Raising a lower bound one Pauli string at a time: 6 electrons in 6 orbitals of [H₃C···H···CH₂CH=CH₂]⁻ with H1 1.20 Å from C2 and 1.49 Å from C6

The reacting complex [H₃C···H···CH₂CH=CH₂]⁻, with H1 1.20 Å from C2 and 1.49 Å from C6, in a straight line. Bond lengths in Å: C2–H4, C2–H5 1.08. We keep 6 electrons in 6 localized RHF/6-31G orbitals, and freeze the other 28. Filled in the mean field: 1 = σ(C2–H4), 2 = σ(C2–H5), 3 = σ(H1–C2). Empty: 4 = σ*(C2–H4), 5 = σ*(C2–H5), 6 = σ*(C2–H1–C6).

We keep only the states in which each of the orbital pairs (1, 4), (2, 5) and (3, 6) holds one up and one down electron. Each electron is then a qubit, which is 0 in the first orbital of its pair and 1 in the second. Qubits 1, 2 and 3 are the pairs' up electrons, and 4, 5 and 6 their down electrons. Leaving out states can only raise the energy, so a lower bound for these qubits is not one for the whole active space. In Pauli strings, with rounded coefficients in millihartree and without its constant or any very small terms, H is defined as the average of this sum and its image under the exchange of qubits 1 ↔ 4, 2 ↔ 5 and 3 ↔ 6:
−5 X1 − 858 Z1 − 6 X2 − 858 Z2 − 60 X3 − 919 Z3 + 48 X1X2 − 7 X1Z2 − 8 Z1X2 + 2 Z1Z2 + 43 X1X3 + 11 X1Z3 − 7 Z1X3 + 154 X1X4 − 7 X1Z4 + 13 Z1Z4 + 78 X1X5 − 10 X1Z5 − 10 Z1X5 + 70 X1X6 + 19 X1Z6 − 9 Z1X6 − 2 Z1Z6 + 43 X2X3 + 11 X2Z3 − 7 Z2X3 + 154 X2X5 − 6 X2Z5 + 13 Z2Z5 + 70 X2X6 + 19 X2Z6 − 8 Z2X6 − 2 Z2Z6 + 131 X3X6 + 91 X3Z6 + 32 Z3Z6

E₀ is the lowest eigenvalue of this H. Its energy is linear in the moments, the expectation values of Pauli strings. As H is real, we can take the state to be real, so that strings with an odd number of Y's have moment zero. We also average the state over the exchange, so that a string and its image have the same moment. Minimizing ⟨H⟩ over all values of the moments that meet a chosen set of necessary conditions is a semidefinite program, and gives a lower bound (the moment or sum-of-squares hierarchy, or bootstrap).

The conditions that we impose are:
- Box bounds: every moment is within ±1.
- The square O†O has ⟨O†O⟩ ≥ 0 for every real combination O of the operators in a chosen basis, so that their moment matrix ⟨A†B⟩ is positive semidefinite. The basis can hold 1 and any string on one or two qubits, times i if it has an odd number of Y's. Products follow from X² = Y² = Z² = 1, XY = iZ, YZ = iX and ZX = iY. A moment enters the program when it first appears in H or in a condition, so a larger basis can bring new unknowns. So we test a candidate on the known part of its matrix, leaving out the operators whose products with it are new moments.

This H is small enough to diagonalize, so we do that first. To make a trial state, we take the main kets of the exact lowest state, and optimize and round their amplitudes. This trial state, which we don't normalize, gives an upper bound. Its kets give the qubits in order, with Z = 1 on 0 and Z = −1 on 1.
ψ = 1000|000000⟩ − 88|100100⟩ − 88|010010⟩ − 70|001001⟩ − 19|010100⟩ − 19|100010⟩ − 17|001100⟩ − 17|001010⟩ − 17|100001⟩ − 17|010001⟩ + 8|110110⟩ − 7|001000⟩ − 7|000001⟩ + 7|101101⟩ + 7|011011⟩ − 6|110000⟩ − 6|101000⟩ − 6|011000⟩ − 6|000110⟩ − 6|000101⟩ − 6|000011⟩ + 2|101110⟩ + 2|011110⟩ + 2|110101⟩ + 2|011101⟩ + 2|110011⟩ + 2|101011⟩ − |011001⟩ − |001011⟩
Its energy is U ≈ −2619.790, and its correlation energy, counted from its first ket, is 41. By the gap we mean U minus the lower bound, and by a gain or loss a rise or fall of the lower bound. We also use E₀ to judge our progress and decide when to stop.

We start with these operators in the basis:
Basis: 1, Z1, Z2, X3, Z3, Z4, Z5, X6, Z6, X1X2, X1X3, X1X4, X1X5, X1X6, X2X3, X2X4, X2X5, X2X6, X3X4, X3X5, X3X6, X3Z6, Z3X6, Z3Z6, X4X5, X4X6, X5X6
The bound is then −2691.1.

At each step we look for single operators or small groups that would rule out the current minimizer, and shortlist them, mainly by cheap estimates that use ψ. We try each candidate by solving again, and keep the one that raises the bound most per operator. Those that we show or work through are picked afterwards: the winner, and a sample that favours large gains and violations. Choices are made before rounding, and ties or very near ties are broken arbitrarily. Gains, losses and computed bounds follow from the rounded gaps, so a very small gain or loss shows as zero. Moments, matrix entries, weights and other diagnostics are each rounded from unrounded values, so they can disagree in the last digits, or show as zero when small. Numbers are computed in floating point unless they are called proved. Proved bounds are rounded outwards, and the windows between them come from the printed numbers, as do percentages. By the minimizer we mean the optimal moments, taken near their analytic centre if they aren't unique.

The dual solution is a certificate: it writes ⟨H⟩ as the bound plus nonnegative terms, such as weighted squares. A term's slack is its value in ψ, so the slacks add up to the gap and show where the bound, or ψ, falls short. In a tight certificate, an operator's square can therefore have a large weight only if the operator nearly annihilates ψ. A certificate's split into squares isn't unique, so squares that we quote in different places can come from different splits. In tables, O combines the new operators, and perhaps some already in the basis, so that its square has a negative average at the minimizer.

Step 1. The gap is 71.3. We try 30 candidates, and show 6.
Terms with most slack, taking at most one from each block: the square of Z3Z6 + 0.9 X3Z6 + 0.9 Z3X6 + 0.78 + … with weight 9.0 has 11; 10(1 − ⟨X1Z5⟩) has 10.
The off-diagonal moments that lower the minimizer's energy most, relative to ψ, are ⟨X1Z5⟩ = 1 (0.00 in ψ; coefficient −10 in ⟨H⟩, counting every term with this moment), ⟨Z1X5⟩ = 1 (0.00 in ψ; coefficient −10 in ⟨H⟩) and ⟨X1Z6⟩ = −0.46 (0.00 in ψ; coefficient 19 in ⟨H⟩).
add | O | ⟨O†O⟩ | in ψ | gain
X1, X4, X5 | Z2 − 0.6 X1 − 0.6 X4 − 0.5 X5 − 0.7 | −3.5 | 0.93 | 65.5
Z1X3 | Z1X3 − 0.7 X3 − 0.7 X2X3 − 0.7 X3X5 | −2.7 | 0.92 | 40.8
Z1X6 | Z1X6 − 0.7 X6 − 0.7 X2X6 − 0.7 X5X6 | −2.7 | 0.92 | 40.5
Z2X6 | Z2X6 − 0.8 X6 − 0.7 X1X6 − 0.7 X4X6 | −2.9 | 0.88 | 37.4
X3Z5 | X3Z5 − 0.8 X3 − 0.7 X1X3 − 0.7 X3X4 | −2.9 | 0.88 | 37.4
Z4X6 | Z4X6 − 0.7 X6 − 0.7 X2X6 − 0.7 X5X6 | −2.7 | 0.92 | 40.8
We keep Z1X3. To see why Z1X3 and X3Z6 go together, note that Z1X3|000000⟩ = X3Z6|000000⟩. So this ket of ψ is annihilated by Z1X3 − X3Z6. Its square averages to 0.053 in ψ, against 1.0 for Z1X3 alone. The new certificate has Z1X3 in the square of Z1X3 − 0.96 X3Z6 + 0.82 Z3 − 0.17 X3X5 + …, with weight 29, and its cross terms with Z1X3 supply all of the coefficient −10 of ⟨Z1X5⟩ in ⟨H⟩.

Step 2. The gap is 30.5. We try 30 candidates, and show 10.
Terms with most slack: 10(1 − ⟨X1Z5⟩) has 10; 7.0(1 − ⟨X1Z2⟩) has 7; 6.0(1 − ⟨X2Z5⟩) has 6.
Off the diagonal, the energy is lowered most by ⟨X1Z5⟩ = 1 (0.00 in ψ; coefficient −10 in ⟨H⟩), ⟨X2Z6⟩ = −0.50 (0.00 in ψ; coefficient 19 in ⟨H⟩) and ⟨X1Z2⟩ = 1 (0.00 in ψ; coefficient −7 in ⟨H⟩).
The minimizer has ⟨X1Z5⟩ = 1 (0.00 in ψ; coefficient −10 in ⟨H⟩) and ⟨Z1Z4⟩ = 1.00. For O = Z4 − 0.7 Z1 − 0.7 iZ2Y4,
⟨O†O⟩ = 1.98 − 1.4⟨Z1Z4⟩ − 1.4⟨X1Z5⟩ = 1.98 − 1.40 − 1.40 = −0.82, against 0.58 in ψ.
Adding iZ2Y4 would bring in 7 new moments, and constrain ⟨X1Z5⟩, whose box-bound term has slack 10.0. It gains 9.6.
Other candidates:
add | O | ⟨O†O⟩ | in ψ | gain
X2, iY2, X2Z5 | X2 − Z5 − X2Z5 − 0.01 iY2 + 1 | −5.8 | 0.07 | 27.0
X1Z2 | X1Z2 − 0.6 X1X4 − 0.6 X1X5 − 0.6 | −1.7 | 1.9 | 13.2
Z1X6 | X6 − 0.9 Z1X6 − 0.3 X1X5 − 0.2 X1X2 | −0.061 | 0.15 | 0.1
Z2X3 | Z2X3 − 0.7 X3 − 0.7 X3X5 − 0.6 X1X3 | −2.3 | 0.93 | 24.8
iZ2Y5 | Z5 − 0.7 Z2 − 0.7 iZ2Y5 | −0.81 | 0.58 | 5.9
Z2X6 | Z2X6 − 0.7 Z3X6 − 0.7 X5X6 − 0.6 X1X6 | −2.3 | 0.95 | 24.7
X3Z5 | X3Z5 − 0.7 X2X3 − 0.7 X3Z6 − 0.6 X3X4 | −2.3 | 0.95 | 24.8
X4Z5 | X4Z5 − 0.6 X1X4 − 0.6 X2X4 − 0.6 | −1.7 | 1.9 | 13.2
Z5X6 | Z5X6 − 0.7 X6 − 0.7 X2X6 − 0.6 X4X6 | −2.3 | 0.93 | 24.8
We keep Z2X3. Note that Z2X3|000000⟩ = X3|000000⟩. So this ket of ψ is annihilated by Z2X3 − X3. Its square averages to 0.034 in ψ, against 1.0 for Z2X3 alone. The new certificate has Z2X3 in the square of Z2X3 + 0.82 Z3 − 0.7 X3 − 0.18 X3X4 + …, with weight 28, and its cross terms with Z2X3 supply all of the coefficient −10 of ⟨X1Z5⟩ in ⟨H⟩.

Step 3. The gap is 5.69. We try 29 candidates, and show 12.
Terms with most slack: the square of Z3 − 0.62 X3 + 0.61 Z1X3 − 0.61 + … with weight 46 has 2.7.
(a) The minimizer has ⟨X1X2X6⟩ = 0.60 (0.00 in ψ; coefficient 0 in ⟨H⟩), ⟨X1X2X4X5⟩ = 0.42 (0.03 in ψ; coefficient 0 in ⟨H⟩), ⟨Z2⟩ = 0.98 and ⟨X1X2X3⟩ = −0.06. For O = X4X5 + 0.8 iX4Y5 − 0.5 X3 − 0.4 X1X2,
⟨O†O⟩ = 2.05 − 1.6⟨Z2⟩ − ⟨X1X2X6⟩ − 0.8⟨X1X2X4X5⟩ + 0.4⟨X1X2X3⟩ = 2.05 − 1.57 − 0.60 − 0.34 − 0.02 = −0.48, against 0.45 in ψ.
Adding iX4Y5 would bring in the new moment ⟨Y1Y2⟩. It gains 0.31.
(b) The minimizer has ⟨X1X2Z3X6⟩ = 0.59 (0.00 in ψ; coefficient 0 in ⟨H⟩) and ⟨Z3Z6⟩ = 1.00. For O = X3Z6 + 0.9 iY3 − 0.5 X4X5,
⟨O†O⟩ = 2.06 − 1.8⟨Z3Z6⟩ − ⟨X1X2Z3X6⟩ = 2.06 − 1.80 − 0.59 = −0.33, against 0.26 in ψ.
Adding iY3 gains 1.48.
Gains from other candidates: iY1X2 → 0.31; iY1X3 → 1.32; iY2X3 → 1.33; Y2Y3 → 0.98; iY2Z4 → 0.44; iZ2Y4 and iZ3Y4 → 0.77; Y3Y4 → 0.97; Y3Y5 → 0.83; X4Z5 → 0.44; iY4X5 → 0.31.
We keep iY3. Note that iY3|000000⟩ = −X3|000000⟩. So this ket of ψ is annihilated by iY3 + X3. Its square averages to 0.022 in ψ, against 1.0 for iY3 alone. The new certificate has iY3 in the square of Z3 + 0.65 iY3 + 0.53 X3 + 0.11 Z3X6 − 1.02 + …, with weight 245, and its cross terms with iY3 supply 36 of the coefficient 131 of ⟨X3X6⟩ in ⟨H⟩.

Step 4. The gap is 4.21. We try 29 candidates, and show 12.
(a) The minimizer has ⟨X1X2X4X5⟩ = 0.49 (0.03 in ψ; coefficient 0 in ⟨H⟩), ⟨X1X2X4X6⟩ = −0.40 (0.01 in ψ; coefficient 0 in ⟨H⟩), ⟨Z1⟩ = 0.98 and ⟨X2X3⟩ = 0.00. For O = X1X4 + 0.8 iX1Y4 − 0.4 X2X5 + 0.3 X2X6,
⟨O†O⟩ = 1.89 − 1.6⟨Z1⟩ − 0.8⟨X1X2X4X5⟩ + 0.6⟨X1X2X4X6⟩ − 0.24⟨X2X3⟩ = 1.89 − 1.57 − 0.39 − 0.24 + 0.00 = −0.31, against 0.30 in ψ.
Adding iX1Y4 would bring in the new moments ⟨Y1Y4⟩, ⟨X1Y3Y4⟩ and ⟨Y1X3Y4⟩. It gains 0.34.
(b) The minimizer has ⟨X1X2X5X6⟩ = −0.38 (0.01 in ψ; coefficient 0 in ⟨H⟩) and ⟨Z2⟩ = 0.981. For O = X2X3 + 0.9 iY2X3 + 0.4 X4X5,
⟨O†O⟩ = 1.97 − 1.8⟨Z2⟩ + 0.8⟨X1X2X5X6⟩ = 1.970 − 1.766 − 0.304 = −0.100, against 0.21 in ψ.
Adding iY2X3 would bring in the new moments ⟨Y2Y3⟩, ⟨Y2Y3X6⟩ and ⟨Y2Y3Z6⟩. It gains 0.92.
Gains from other candidates: X1 and iY1Z4 → 1.04; iY1X2 → 0.30; iY1X3 → 0.87; iX1Y5 → 0.26; Y2Y3 → 0.64; X2Z4 → 0.42; iY2X4 → 0.26; Y3Y4 → 0.72; Y3Y5 → 0.59; iX4Y5 → 0.30.
We keep iY2X3. Note that iY2X3|000000⟩ = −X2X3|000000⟩. So this ket of ψ is annihilated by iY2X3 + X2X3. Its square averages to 0.034 in ψ, against 1.0 for iY2X3 alone. The new certificate has iY2X3 in the square of X2X3 + 0.98 iY2X3 + 0.18 X3X5 + 0.04 Z2 + …, with weight 168, and its cross terms with iY2X3 supply 12 of the coefficient 43 of ⟨X2X3⟩ in ⟨H⟩.

Step 5. The gap is 3.29. We try 35 candidates, and show 11.
Terms with most slack: the square of Z3 + 0.43 iY3 + 0.38 Z2X3 − 0.32 Z2 + … with weight 125 has 1.6.
(a) The minimizer has ⟨X1Z5⟩ = 0.16 (0.00 in ψ; coefficient −10 in ⟨H⟩), ⟨Z1⟩ = 0.98, ⟨X1Z6⟩ = 0.01 and ⟨Z2Z3⟩ = 0.97. For O = X3X4 − 0.9 Z2X3 + 0.9 iX3Y4 − 0.8 iY3,
⟨O†O⟩ = 3.26 − 1.8⟨X1Z5⟩ − 1.8⟨Z1⟩ + 1.6⟨X1Z6⟩ − 1.44⟨Z2Z3⟩ = 3.260 − 0.288 − 1.764 + 0.016 − 1.397 = −0.173, against 0.089 in ψ.
Adding iX3Y4 would bring in 4 new moments. It gains 1.00.
(b) The minimizer has ⟨X1X2X4X5⟩ = 0.30 (0.03 in ψ; coefficient 0 in ⟨H⟩) and ⟨Z1⟩ = 0.982. For O = X2X4 + iX2Y4 − 0.3 X1X5,
⟨O†O⟩ = 2.09 − 2⟨Z1⟩ − 0.6⟨X1X2X4X5⟩ = 2.090 − 1.964 − 0.180 = −0.054, against 0.10 in ψ.
Adding iX2Y4 would bring in the new moments ⟨Y1Y5⟩, ⟨Y1X5Y6⟩ and ⟨Y1Y5X6⟩. It gains 0.15.
Gains from other candidates: X1, iY1 and iY1X5 → 2.59; X4, iY4 and iX2Y4 → 2.60; X4, iY4 and iY2X4 → 2.61; X5 → 0.68; iY1X3 → 0.85; Z1X5 → 0.51; Z2X4 → 0.52; X3Z4 → 0.84; iX3Y5 → 0.96.
We keep iX3Y4. Note that iX3Y4|000000⟩ = −X3X4|000000⟩. So this ket of ψ is annihilated by iX3Y4 + X3X4. Its square averages to 0.034 in ψ, against 1.0 for iX3Y4 alone. The new certificate has iX3Y4 in the square of X3X4 + 0.99 iX3Y4 + 0.21 Z4 − 0.29 + …, with weight 32, and its cross terms with iX3Y4 supply 13 of the coefficient 70 of ⟨X1X6⟩ in ⟨H⟩.

Step 6. The gap is 2.293. We try 30 candidates, and show 8.
(a) The minimizer has ⟨X1Z2⟩ = 0.20 (0.00 in ψ; coefficient −7 in ⟨H⟩), ⟨X1⟩ = 0.01, ⟨Z1⟩ = 0.98 and ⟨Z2⟩ = 0.98. For O = X1X3 − Z2X3 + 0.9 X3 + 0.9 iY1X3,
⟨O†O⟩ = 3.62 − 2⟨X1Z2⟩ + 1.8⟨X1⟩ − 1.8⟨Z1⟩ − 1.8⟨Z2⟩ = 3.62 − 0.40 + 0.02 − 1.76 − 1.76 = −0.28, against 0.080 in ψ.
Adding iY1X3 would bring in 5 new moments. It gains 1.280.
(b) The minimizer has ⟨Z1X5⟩ = 0.19 (0.00 in ψ; coefficient −10 in ⟨H⟩), ⟨Z1X2⟩ = −0.03 and ⟨Z1Z4⟩ = 0.995. For O = Z1 − Z4 + 0.2 X2,
⟨O†O⟩ = 2.04 − 2⟨Z1Z4⟩ + 0.4⟨Z1X2⟩ − 0.4⟨Z1X5⟩ = 2.040 − 1.990 − 0.012 − 0.076 = −0.038, against 0.046 in ψ.
Adding X2 would bring in the new moments ⟨X1X2X4⟩, ⟨X1X2X5⟩ and ⟨X2Z3Z6⟩. It gains 1.083.
Gains from other candidates: X1 and iY1Z4 → 0.866; X4 and iZ1Y4 → 0.830; Z1X5 → 1.199; X3Z4 → 1.266; iX3Y5 → 1.268; X3Z5 → 0.816.
We keep iY1X3. The new certificate has iY1X3 in the square of X1X3 + 0.98 iY1X3 − 0.21 Z1X3 + 0.18 X3X4 + …, with weight 313.

Step 7. The gap is 1.013. We try 30 candidates, and show 8.
Terms with most slack: the square of X1X3 + iY1X3 − 0.25 Z1X3 − 0.19 Z3 + … with weight 253 has 0.76.
(a) The minimizer has ⟨Z1X5⟩ = 0.146 (0.00 in ψ; coefficient −10 in ⟨H⟩) and ⟨Z2Z5⟩ = 0.9962. For O = Z2 − Z5 + 0.1 iZ1Y5,
⟨O†O⟩ = 2.01 − 2⟨Z2Z5⟩ − 0.2⟨Z1X5⟩ = 2.0100 − 1.9924 − 0.0292 = −0.0116, against 0.016 in ψ.
Adding iZ1Y5 would bring in 9 new moments. It gains 0.433.
(b) The minimizer has ⟨Z1⟩ = 0.98, ⟨X2⟩ = 0.00 and ⟨Z2⟩ = 0.98. For O = Z1X3 − X3X5 − 0.9 X3 − 0.9 iX3Y5,
⟨O†O⟩ = 3.62 − 2⟨Z1X5⟩ − 1.8⟨Z1⟩ + 1.8⟨X2⟩ − 1.8⟨Z2⟩ = 3.62 − 0.29 − 1.76 + 0.00 − 1.76 = −0.19, against 0.080 in ψ.
Adding iX3Y5 would bring in 4 new moments. It gains 0.785.
Gains from other candidates: X2 → 0.625; iX1Y5 → 0.098; iY1X5 → 0.094; Z1X5 → 0.702; X3Z4 → 0.765; iY4X5 → 0.059.
We keep iX3Y5.

Step 8. The gap is 0.228. We try 29 candidates, and show 7.
Terms with most slack: the square of X3X4 + 0.86 X3X5 + 0.82 iX3Y4 + 1.3 + … with weight 58 has 0.08.
(a) The minimizer has ⟨X1X2X4X5⟩ = −0.59 (0.03 in ψ; coefficient 0 in ⟨H⟩), ⟨Z1X2X5⟩ = −0.28 (−0.17 in ψ; coefficient 0 in ⟨H⟩) and ⟨Z2⟩ = 0.983. For O = Z4 − 0.9 Z2Z4 + 0.4 X2X5 + 0.2 X1X4,
⟨O†O⟩ = 2.01 − 1.8⟨Z2⟩ + 0.8⟨Z1X2X5⟩ + 0.16⟨X1X2X4X5⟩ = 2.010 − 1.769 − 0.224 − 0.094 = −0.077, against 0.11 in ψ.
Adding Z2Z4 would bring in 14 new moments. It gains 0.054.
(b) The minimizer has ⟨Z1⟩ = 0.98. For O = X4X5 + 0.9 iY4X5 + 0.5 X1X2,
⟨O†O⟩ = 2.06 − 1.8⟨Z1⟩ + ⟨X1X2X4X5⟩ = 2.06 − 1.76 − 0.59 = −0.29, against 0.32 in ψ.
Adding iY4X5 would bring in the new moments ⟨Y1X2Y6⟩, ⟨Y1X2Y4X6⟩ and ⟨Y1X2Y5X6⟩. It gains 0.094.
Gains from other candidates: iY1X2 → 0.093; iY1X4 → 0.085; Y2Y4 → 0.061; iY2X5 → 0.082; iX4Y5 → 0.093.
We keep iY4X5.

Step 9. The gap is 0.134. We try 30 candidates, and show 6.
Terms with most slack: the square of Z3 − 0.95 X3X4 − 0.92 X3X5 − 1.26 + … with weight 58 has 0.071.
add | O | ⟨O†O⟩ | in ψ | gain
X4, Z2X4 | X4 − X1X3 − iY1X3 − Z2X4 | −0.13 | 0.067 | 0.008
iY1X4 | X3 − X1X4 − iY1X4 − Z2X3 | −0.13 | 0.067 | 0.016
iX1Y4 | X3 − X1X4 − iX1Y4 − Z2X3 | −0.13 | 0.067 | 0.016
Z1X5 | X2X3 + iY2X3 − 0.2 iX3Y5 + 0.1 Z1X5 | −0.0073 | 0.013 | 0.006
Z2Z4 | Z2 − Z2Z4 − 0.8 X3 + 0.8 Z2X3 + 0.2 X1X4 | −0.037 | 0.027 | 0.005
iY2X5 | X3 − Z1X3 − X2X5 − 0.9 iY2X5 | −0.13 | 0.074 | 0.016
We keep iY1X4. The new certificate has iY1X4 in the square of iY1X4 + 0.9 X1X4 + 0.5 Z1 − 0.51 + …, with weight 164.

With 9 operators added, the bound is −2619.908 and the gap is 0.118. We stop here, because little is left to gain in this way.

Putting every allowed operator into the basis would leave a gap of 0.047.

To see which of the first 8 choices still matter, we take each out of the final basis in turn:
operators | gain when added | loss if removed now
Z1X3 | 40.8 | 25.13
Z2X3 | 24.8 | 23.20
iY3 | 1.48 | 0.078
iY2X3 | 0.92 | 1.008
iX3Y4 | 1.00 | 0.866
iY1X3 | 1.280 | 0.836
iX3Y5 | 0.785 | 0.787
iY4X5 | 0.094 | 0.025

A cheaper search takes the candidate with the highest score per operator at each step, without trying the others. Let −v be the lowest eigenvalue that the candidate's block would have at the minimizer, and s the average in ψ of that eigenvector's square. From the same start, each score picks up to 9 operators, and stops sooner if it finds no candidate that fits. These are its picks, and the gap after each:
By the violation v: Z2X6 → 33.9; Z1X6 → 5.43; iX4Y5 → 5.11; iY4X6 → 3.75; Z5X6 → 2.850; Y2Y6 → 1.922; Z4X6 → 0.634; iX3Y5 → 0.369; iY1X2 → 0.342.
By the relative violation v/(v + s): Z2X3 → 33.6; Z1X3 → 5.69; Y4Y6 → 5.27; Y5Y6 → 4.76; Z1Z2 → 4.62; Y1Y2 → 4.59; Y2Y3 → 3.94; iY3X6 → 3.78; iY3X4 → 3.71.
By their product v²/(v + s): Z2X6 → 33.9; Z4X6 → 5.74; iY2X4 → 5.36; iY4X6 → 3.59; Y2Y6 → 2.504; Z5X6 → 1.471; Z1X6 → 0.604; iX3Y5 → 0.377; iX1Y2 → 0.347.
The search above left 0.118 after 9 operators.

The sum-of-squares certificate for the conditions that we chose, rounded to rational numbers and verified in exact arithmetic, proves E₀ ≥ −2619.909. These are some of its main squares:
weight | operator | slack
321 | Z3 − 0.15 X3X6 − 0.13 X3Z6 − 1.09 + … | 0.026
166 | Z5 + 0.33 iY4X5 + 0.32 X4X5 − 1.3 + … | 0.007
155 | iY1X4 + 0.9 X1X4 + 0.52 Z1 − 0.27 Z2 + … | 0.005
127 | X3X5 + 0.96 iX3Y5 + 0.32 X3X4 + 0.3 X2X3 + … | 0.030
96 | X3X4 + 0.93 iX3Y4 + 0.54 X1X3 + 0.36 iY1X3 + … | 0.024
69 | Z6 − 0.5 Z2 + 0.26 Z3Z6 − 0.81 + … | 0.006

With the trial state, we have proved −2619.909 ≤ E₀ ≤ −2619.790, a window of 0.119, or 0.29% of ψ's correlation energy. Our earlier diagonalization gave E₀ ≈ −2619.837, so the lower bound is off by 0.072 and the upper by 0.047.